Lowest level of a polyomino of 18 squares with attractive walls

· A B C · ·
D E F G · ·
· H I J · ·
· · K L · ·
M N O P Q R

In the union of these 18 unit squares, a particle has the energy ∫|∇ψ|² + ∮αψ², so that ∂ψ/∂n + αψ = 0 on the boundary. Here α = −0.5 on every wall. Bound the lowest eigenvalue λ, in the continuum. How does λ respond to a change of one wall?

Bounds are rounded outwards (lower ones down, upper ones up). Gaps come from the printed bounds.

A constant ψ gives λ ≤ (−0.5×26)/18 = −13/18. Along a straight run of squares, the energy per unit probability is at least the lowest level of an interval with the same length and end coefficients.

direction | runs | length | α at the ends | level ≥
along x | ABC, HIJ | 3 | −0.5, −0.5 | −0.4358
along x | DEFG | 4 | −0.5, −0.5 | −0.3599
along x | KL | 2 | −0.5, −0.5 | −0.5956
along x | MNOPQR | 6 | −0.5, −0.5 | −0.2923
along y | AEH | 3 | −0.5, −0.5 | −0.4358
along y | BFIKO, CGJLP | 5 | −0.5, −0.5 | −0.3176
along y | D, M, N, Q, R | 1 | −0.5, −0.5 | −1.0892

No square's two runs are cheaper than D's, so slicing gives λ ≥ −1.4491.

From above, try a piecewise bilinear ψ with these corner values:

 ·  0  0  0  0  ·  ·
 1  0  0  0  0  ·  ·
 1  1  0  0  1  ·  ·
 ·  1  1  1  2  ·  ·
19 11  4  2  4 11 19
19 11  6  4  6 11 19

Summed over A to R, ∫|∇ψ|² = (0 + 0 + 0 + 4 + 4 + 0 + 4 + 4 + 6 + 12 + 34 + 28 + 384 + 226 + 48 + 48 + 226 + 384)/6 = 706/3 and ∫ψ² = (0 + 0 + 0 + 22 + 4 + 0 + 4 + 22 + 12 + 42 + 160 + 196 + 8292 + 2416 + 600 + 600 + 2416 + 8292)/36 = 11539/18. The integral of ψ² is 5960/3 where α = −0.5. So λ ≤ −13644/11539 ≤ −1.182.

Hersch's method gives each shared edge its own number p, and adds p∫ψ² over that edge to the energy on one side and −p∫ψ² on the other, which changes nothing in total. Each square then separates into intervals with these Robin coefficients at their ends (α at walls), and λ is at least the lowest square's level. The table gives each interval's two coefficients and its ground state, with rounded constants and coordinates measured within the square, and adds up the exact levels, each rounded down.

square | x ends: ground state | y ends: ground state | level ≥
A | (−0.5, 0.15): cosh(0.692(1−x) + 0.22) | (−0.24, −0.5): cosh(0.900y − 0.27) | −0.4792 − 0.8098 = −1.2890
B | (−0.15, −0.279): cosh(0.671x − 0.23) | (−0.27, −0.5): cosh(0.916y − 0.30) | −0.4496 − 0.8393 = −1.2889
C | (0.279, −0.5): cosh(0.623x + 0.48) | (−0.331, −0.5): cosh(0.949y − 0.36) | −0.3884 − 0.9014 = −1.2898
D | (−0.5, 0.587): sinh(0.448(1−x) + 1.0) | (−0.5, −0.5): cosh(1.04y − 0.52) | −0.2008 − 1.0892 = −1.2900
E | (−0.587, 0.034): cosh(0.834(1−x) + 0.041) | (−0.614, 0.24): cosh(0.770(1−y) + 0.32) | −0.6957 − 0.5925 = −1.2882
F | (−0.034, −0.341): cosh(0.643x − 0.053) | (−0.789, 0.27): cosh(0.936(1−y) + 0.30) | −0.4138 − 0.8753 = −1.2891
G | (0.341, −0.5): cosh(0.589x + 0.66) | (−0.842, 0.331): cosh(0.970(1−y) + 0.36) | −0.3476 − 0.9408 = −1.2884
H | (−0.5, −0.512): cosh(1.05x − 0.52) | (−0.5, 0.614): sinh(0.431(1−y) + 0.87) | −1.1035 − 0.1861 = −1.2896
I | (0.512, −0.103): cos(0.559x − 0.74) | (−1.22, 0.789): cosh(1.27(1−y) + 0.73) | 0.3127 − 1.6025 = −1.2898
J | (0.103, −0.5): cosh(0.717x + 0.14) | (−0.873, 0.842): cosh(0.880(1−y) + 1.9) | −0.5144 − 0.7737 = −1.2881
K | (−0.5, −0.047): cosh(0.797(1−x) − 0.059) | (−0.877, 1.22): sinh(0.809(1−y) + 0.80) | −0.6346 − 0.6552 = −1.2898
L | (0.047, −0.5): cosh(0.747x + 0.063) | (−0.858, 0.873): sinh(0.855(1−y) + 2.3) | −0.5578 − 0.7306 = −1.2884
M | (−0.5, 0.587): sinh(0.448(1−x) + 1.0) | (−0.5, −0.5): cosh(1.04y − 0.52) | −0.2008 − 1.0892 = −1.2900
N | (−0.587, 0.891): sinh(0.446(1−x) + 0.55) | (−0.5, −0.5): cosh(1.04y − 0.52) | −0.1992 − 1.0892 = −1.2884
O | (−0.891, −0.006): cosh(1.11(1−x) − 0.0054) | (−0.5, 0.877): sinh(0.234(1−y) + 0.27) | −1.2333 − 0.0547 = −1.2880
P | (0.006, −0.891): cosh(1.11x + 0.0054) | (−0.5, 0.858): sinh(0.252(1−y) + 0.30) | −1.2254 − 0.0635 = −1.2889
Q | (0.891, −0.587): sinh(0.446x + 0.55) | (−0.5, −0.5): cosh(1.04y − 0.52) | −0.1992 − 1.0892 = −1.2884
R | (0.587, −0.5): sinh(0.448x + 1.0) | (−0.5, −0.5): cosh(1.04y − 0.52) | −0.2008 − 1.0892 = −1.2900

Hence λ ≥ −1.2900, set by D, M and R. Subdividing tightens this. Each row below uses the optimal p on its grid for the lower bound, and Rayleigh–Ritz with piecewise biquadratic functions for the upper one. Graded parts grow as 1:3:5:… from both ends.

parts per side | numbers p | functions | lower | upper | gap/(−upper) | time
1 | 23 | 99 | −1.2895 | −1.2806 | 0.69% | 9 ms
2 equal | 118 | 341 | −1.2855 | −1.2817 | 0.30% | 20 ms
4 graded | 524 | 1257 | −1.2834 | −1.2823 | 0.086% | 50 ms
8 graded | 2200 | 4817 | −1.28268 | −1.28240 | 0.022% | 0.2 s
16 graded | 9008 | 18849 | −1.282491 | −1.282419 | 0.0056% | 0.9 s

With a single wall changed, the same two methods give these enclosures of λ, for seven of the 14 walls.

wall | α | lower | upper
right of R | −0.5 → 0 | −1.262 | −1.261
left of H | −0.5 → 0 | −1.283 | −1.282
left of D | −0.5 → 0 | −1.283 | −1.282
top of QR | −0.5 → 0 | −1.262 | −1.261
left of M | −0.5 → 0 | −1.263 | −1.262
left of A | −0.5 → 0 | −1.283 | −1.282
top of MN | −0.5 → 0 | −1.262 | −1.261